Is there a gap in a qutrit chain with the moves 01 ↔ 22, 10 ↔ 21 and 11 ↔ 20?

Each site of an infinite chain has the states |0⟩, |1⟩, |2⟩, and H = Σhᵢ, where hᵢ acts on 2 consecutive sites as P₁ + P₂ + P₃ + P₄, with orthogonal projectors on
P₁: 2|01⟩ − |22⟩
P₂: |10⟩ − 2|21⟩
P₃: |11⟩ − 2|20⟩
P₄: |02⟩
Bound Δ, the infimum of the positive spectrum over all finite defects and domain walls between zero-energy states.

All bounds are rounded outwards (lower ones down, upper ones up). The percentage width comes from the printed bounds, as does the percentage after “at least”, which is rounded down.

Up to period 3, the repeating pattern on which no term acts is 0.

Upper bounds. H maps a finite defect in such patterns only to other shapes and positions of it, and any positive level among these is at least Δ (z is the Bloch phase per step, tried at ±1). A search of hundreds of defects for low levels gave this example:
- …000 1 000… reaches more than 1000 shapes. Keeping 3, 10, 40, 200, 1000 of them, always adding the narrowest neighbour (widths up to 2, 3, 4, 6, 7), and minimizing ⟨H²⟩/⟨H⟩, which ignores zero modes, gives Δ ≤ 0.780, 0.726, 0.697, 0.672, 0.670, the last at z = 1.

On 3 sites, h₁+h₂ splits the strings on which it acts into connected classes:
001 022 (and 1 more with this spectrum): [[4,−2], [−2,6]]/5, characteristic polynomial 5x² − 10x + 4, eigenvalues (5 − √5)/5, (5 + √5)/5
002: 1
010 021 101 122 211 220: [[5,−2,0,0,0,−2], [−2,9,0,0,0,0], [0,0,5,−2,−2,0], [0,0,−2,1,0,0], [0,0,−2,0,5,−2], [−2,0,0,0,−2,5]]/5, characteristic polynomial 3125x⁶ − 18750x⁵ + 42375x⁴ − 44500x³ + 21315x² − 3630x + 1, eigenvalues 0.000276, 0.377, 0.770, 1.23, …
011 020 100 210 221: [[5,−2,0,0,−2], [−2,9,0,0,0], [0,0,1,−2,0], [0,0,−2,5,−2], [−2,0,0,−2,5]]/5, characteristic polynomial (x − 1)(625x⁴ − 2500x³ + 2950x² − 900x + 1), eigenvalues 0.00112, 0.469, 1, 1.53, …
012 111 120 201 222: [[4,0,0,0,−2], [0,2,−2,−2,0], [0,−2,4,0,0], [0,−2,0,8,−2], [−2,0,0,−2,2]]/5, characteristic polynomial x(25x² − 30x + 4)(25x² − 70x + 44), eigenvalues 0, (3 − √5)/5, (7 − √5)/5, (3 + √5)/5, (7 + √5)/5
110 121 200: [[2,−2,−2], [−2,4,0], [−2,0,4]]/5, eigenvalues 0, 4/5, 6/5
112 202: [[1,−2], [−2,9]]/5, characteristic polynomial 5x² − 10x + 1, eigenvalues (5 − 2√5)/5, (5 + 2√5)/5

Lower bounds. Let εₘ be the least nonzero level of m consecutive terms with open ends. Terms more than 1 apart commute, so their products are ≥ 0, and ‖h‖ ≤ 1. Squaring the block and adding its translates, as Knabe did, then gives Δ ≥ (mεₘ − 1)/(m − 1), which no length below makes positive. More flexibly, a semidefinite program makes Σᵢⱼhᵢhⱼ/(m − |i − j|) − γΣhᵢ/m + Y⊗1 − 1⊗Y ≥ 0 on the block, where Y acts on the excited states of m − 1 terms, within each class of strings that they connect. Over all translates Y cancels and only distant products are missing, so H² ≥ γH and Δ ≥ γ.
m | largest matrix | εₘ ≥ | in the class of | unknowns in Y | γ | seconds
2 | 6 | 0.000275 | 010 | 4 | fails (≈ −0.88) | 0.03
3 | 19 | 0.00103 | 0010 | 59 | fails (≈ −0.064) | 0.06
4 | 61 | 0.00174 | 00011 | 658 | 0.328 | 0.4
5 | 182 | 0.00202 | 000102 | 7265 | 0.444 | 81

What mattered at m = 4. Each version of that inequality is limited by a worst block state (uncertified), whose products at distance 0, 1, … add up to about the best γ, in units of its energy. With Y = 0 it has 32, 49, 16, 3% of its energy on successive terms, whereas Y forces equal shares.
version | % of its energy in the leading parts of h | products by distance | γ
Y = 0 | P₃: 40, P₄: 24, P₁: 22, P₂: 14 | 1.000, −1.390, 0.097, 0.002 | none
no products beyond distance 1 | P₂: 40, P₃: 26, P₁: 23, P₄: 11 | 1.000, −1.019 | none
full | P₂: 36, P₃: 35, P₁: 21, P₄: 8 | 1.000, −0.916, 0.172, 0.072 | 0.328

So 0.444 ≤ Δ ≤ 0.670, a width of 34% of the upper bound. The level ε₅ ≤ 0.00203, with 4, 37, 44, 12, 3% of its energy on successive terms, lies at least 99% below Δ: the ends put it inside the bulk gap.